Bazley's projection for a perturbed oscillator in three dimensions

A particle in three dimensions has H = −∇² + V with V = V₀ + P, V₀ = r² and P = 4/(r⁴ + 4) (ħ²/2m = 1). E₀ is its lowest energy with angular momentum ℓ = 1. Bound E₀ from below using only matrix elements of 1/P.

Bounds are rounded outwards (lower ones down, upper ones up). Gaps and percentages come from the rounded numbers as printed.

Writing ψ = rYf(r), with Y a spherical harmonic, makes f a radial function in 5 dimensions, with ∇²f = f″ + 4f′/r and weight r⁴.

With V₀ alone the levels are eₙ = 4n + 5, so E₀ ≥ 5. As P > 0, Cauchy–Schwarz gives P ≥ Σ|φᵢ⟩(M⁻¹)ᵢⱼ⟨φⱼ| over the first few eigenfunctions, with Mᵢⱼ = (φᵢ, φⱼ/P). This leaves all other levels unmoved. Here 1/P = r⁴/4 + 1. In units of ‖φ₀‖², integrals are averages over e^(−r²), with ⟨rⁿ⁺²⟩/⟨rⁿ⟩ = (n + 5)/2.

Start with φ₀ = e^(−r²/2):
  M₀₀ = ⟨1 + r⁴/4⟩ = 1 + 35/16 = 51/16
The lowest level moves to 5 + 16/51 = 271/51, which is under e₁ = 9 and so bounds E₀.

Add φ₁ = (1 − 2r²/5)e^(−r²/2), of energy 9 and squared norm 2/5:
  M₀₁ = ⟨1 − 2r²/5 + r⁴/4 − r⁶/10⟩ = 1 − 1 + 35/16 − 63/16 = −7/4
  M₁₁ = ⟨1 − 4r²/5 + 41r⁴/100 − r⁶/5 + r⁸/25⟩ = 1 − 2 + 287/80 − 63/8 + 693/80 = 27/8
On this span the operator is diag(e) + M⁻¹diag(‖φ‖²) = [[5357/985, 448/4925], [224/985, 45141/4925]]. Its characteristic equation 4925E² − 71926E + 245401 = 0 has no root below 5.433, which is under e₂ = 13 and so bounds E₀.

Upper bound. Take f = (4 + r⁴)φ with φ = e^(−5r²/6), where the prefactor cancels the denominator of P. Averaging over the normalized φ², ⟨rⁿ⁺²⟩/⟨rⁿ⟩ = 3(n + 5)/10, so ⟨r²⟩ = 3/2, ⟨r⁴⟩ = 63/20, ⟨r⁶⟩ = 1701/200, ⟨r⁸⟩ = 56133/2000 and ⟨r¹⁰⟩ = 2189187/20000. Then
  norm = ⟨r⁸ + 8r⁴ + 16⟩ = 56133/2000 + 126/5 + 16 = 138533/2000
  kinetic = ⟨25r¹⁰/9 − 40r⁸/3 + 344r⁶/9 − 160r⁴/3 + 400r²/9⟩ = 243243/800 − 18711/50 + 8127/25 − 168 + 200/3 = 368593/2400
  potential = ⟨r¹⁰ + 8r⁶ + 4r⁴ + 16r² + 16⟩ = 2189187/20000 + 1701/25 + 63/5 + 24 + 16 = 4601987/20000
and E₀ ≤ (368593/2400 + 4601987/20000)/(138533/2000) < 5.540.

So 5.433 ≤ E₀ ≤ 5.540, a gap of 23% of the shift that P causes (0.469). Numerically (uncertified) E₀ ≈ 5.4693. On the same scale the lower bounds 5.000, 5.313 and 5.433 miss it by 100%, 33% and 7.7%, and the upper by 15%.